A lower bound from overlapping impurity models for a C₁₂H₁₂ non-Kekulé diradical with one pentagon in the Hubbard model

The molecule is C₁₂H₁₂, with the SMILES [CH2]C=C1C=CC(C([CH2])=CC=C)=C1. Its 12 carbons, numbered in that order, have one π orbital each, and the 12 bonds are 1–2–…–8, 9–10–11, 3–12, 6–12 and 7–9. The Hamiltonian is H = −t Σ hᵢⱼ + U Σ nᵢ↑nᵢ↓, where hᵢⱼ = Σσ (c†ᵢσ cⱼσ + h.c.) hops along a bond. Here t = 1 and U = 2, so energies are in units of t.

We bound E₀, the lowest energy of this finite lattice model with 12 π electrons, by writing H as small impurity models plus free electrons.

Bounds are rounded outwards (lower ones down, upper ones up). Gaps and their percentages come from the printed numbers.

The Hückel levels are −2.301, −1.814, −1.332, −1, −0.568, −0.372, 0, 0.834, 1, 1.495, 1.923 and 2.133, so 12 free electrons close a shell below a gap of 0.372. The best determinant found, with Sᶻ = 1, gives −8.865 and a Lanczos vector of spin 1 over 853,776 determinants gives E₀ ≤ −9.576. The difference, 0.711, serves as the correlation energy.

Let P be the spin-summed density matrix of free electrons at a temperature τ. For τ = 0.2, the best of seven tried for single atoms, the chemical potential is −0.13 and the occupations, each rounded from its full value, are over 1.99 (×3), 1.97, 1.80, 1.53, 0.68, 0.02, 0.01 and under 0.01 (×3). In P, atom i is tied to just one other orbital, its bath fᵢ ∝ Σ Pᵢⱼcⱼ over j ≠ i. Since 2n↑n↓ = (n − 1)² + (n − 1), we take from H, for each atom, the two-orbital piece (nᵢ − 1)² − vΣσ(c†ᵢσfᵢσ + h.c.) + a(nᵢ − 1) + b(Σσ f†ᵢσfᵢσ − 1), with fᵢ normalized. What remains has no interaction, and the lowest energies of all the parts add up to a lower bound, although the fᵢ overlap. A piece's lowest energy is taken over all electron numbers. Below, fᵢ is row i of 100P, rounded and without its smallest entries; v, a and b are tuned; and the slack is the piece's mean in the trial state less its bound.

atom | fᵢ ∝ | v | a | b | energy ≥ | slack
1 | 84c₂ − 20c₁₂ − 17c₄ + 6c₅ + 6c₆ + 4c₇ | 0.26 | 0.16 | 0.16 | −0.2236 | 0.068
2 | 84c₁ + 47c₃ − 11c₅ − 10c₆ + 4c₄ + 4c₈ + 3c₉ + 3c₁₂ | 0.5 | −0.06 | −0.07 | −0.6181 | 0.051
3 | 57c₁₂ + 52c₄ + 47c₂ − 12c₅ − 12c₆ − 7c₇ + 4c₈ + 3c₉ + 3c₁₀ | 0.44 | 0.2 | 0.37 | −0.5171 | 0.093
4 | 69c₅ + 52c₃ − 19c₁₂ − 17c₁ − 12c₆ − 9c₇ + 4c₂ + 4c₈ + 3c₉ + 3c₁₀ | 0.39 | 0.13 | 0.32 | −0.4365 | 0.059
5 | 69c₄ + 53c₆ − 17c₁₂ − 13c₈ − 12c₃ − 11c₂ − 9c₉ + 6c₁ + 5c₁₁ + 3c₇ | 0.41 | 0.1 | 0.32 | −0.4685 | 0.056
6 | 60c₁₂ + 53c₅ + 41c₇ − 12c₃ − 12c₄ − 10c₂ − 7c₁₀ + 6c₁ | 0.49 | 0.26 | 0.42 | −0.6046 | 0.087
7 | 70c₈ + 52c₉ + 41c₆ − 18c₁₁ − 9c₄ − 7c₃ + 4c₁ + 3c₅ | 0.55 | 0.31 | 0.24 | −0.7092 | 0.064
8 | 70c₇ − 18c₁₀ − 16c₁₂ − 13c₅ + 11c₉ − 10c₁₁ + 4c₂ + 4c₃ + 4c₄ | 0.19 | 0.09 | 0.05 | −0.1282 | 0.120
9 | 59c₁₀ + 52c₇ + 11c₈ + 11c₁₁ − 10c₁₂ − 9c₅ + 3c₂ + 3c₃ + 3c₄ | 0.32 | 0.05 | −0.25 | −0.3257 | 0.115
10 | 77c₁₁ + 59c₉ − 18c₈ − 7c₆ + 3c₃ + 3c₄ | 0.65 | 0.38 | 0.18 | −0.8997 | 0.050
11 | 77c₁₀ − 18c₇ + 11c₉ − 10c₈ + 6c₁₂ + 5c₅ | 0.25 | 0.07 | −0.17 | −0.2186 | 0.083
12 | 60c₆ + 57c₃ − 20c₁ − 19c₄ − 17c₅ − 16c₈ − 10c₉ + 6c₁₁ + 3c₂ | 0.33 | 0.04 | 0.13 | −0.3293 | 0.077

The 12 pieces add up to at least −5.4791. H's one-body matrix less theirs has eigenvalues e = −1.863, −1.147, −0.575, −0.400, −0.201, −0.199, −0.197 (twice), −0.194, 0.124, 0.640 and 0.780, and the remainder is Σ e(n − 1) over those orbitals. With 12 electrons Σ e(n − 1) is at least −5.342, so E₀ ≥ −5.342 − 5.4791 = −10.8211. The 12 pieces' slacks add up to 0.923, which is 74% of the 1.2451 between this and the upper bound. The pieces take so much hopping that the gap at the Fermi level shrinks from 0.372 to almost nothing in the remainder.

With P unrounded, τ sets how far the baths reach. A piece can also be a bond with its baths (orthogonalized to it and each other), any one-body terms and tuned shares of U. Each bound is found and verified in about 0.6 s for atoms and 2.9 s for bonds, and gaps are shares of the correlation energy.

τ | neighbours' share of Σ Pᵢⱼ², i ≠ j | E₀ ≥ from 12 atoms | gap | E₀ ≥ from 12 bonds | gap
0.1 | 87% | −10.822 | 175% | −10.085 | 72%
0.2 | 92% | −10.793 | 171% | −10.117 | 76%
0.3 | 94% | −10.804 | 173% | −10.112 | 75%
0.5 | 97% | −10.826 | 176% | −10.073 | 70%
0.7 | 98% | −10.911 | 188% | −10.071 | 70%
1 | 99% | −11.049 | 207% | −10.115 | 76%
2 | 99.9% | −11.246 | 235% | −10.189 | 86%

Without baths, the bounds and gaps are −14.319 (667%) for atoms, −12.791 (452%) for bonds, −11.244 (235%) for triples and −10.420 (119%) for connected sets of four. At best, −10.071 ≤ E₀ ≤ −9.576. At other U, the best of those temperatures give:

U | best determinant | E₀ ≤ | τ | E₀ ≥ from atoms | gap | τ | E₀ ≥ from bonds | gap
0.5 | −13.220 | −13.274 | 0.1 | −13.417 | 265% | 0.1 | −13.318 | 81%
1 | −11.673 | −11.889 | 0.1 | −12.307 | 194% | 0.1 | −12.038 | 69%
4 | −5.217 | −6.543 | 1 | −8.469 | 145% | 1 | −7.276 | 55%
8 | −2.714 | −3.736 | 2 | −5.436 | 166% | 2 | −4.296 | 55%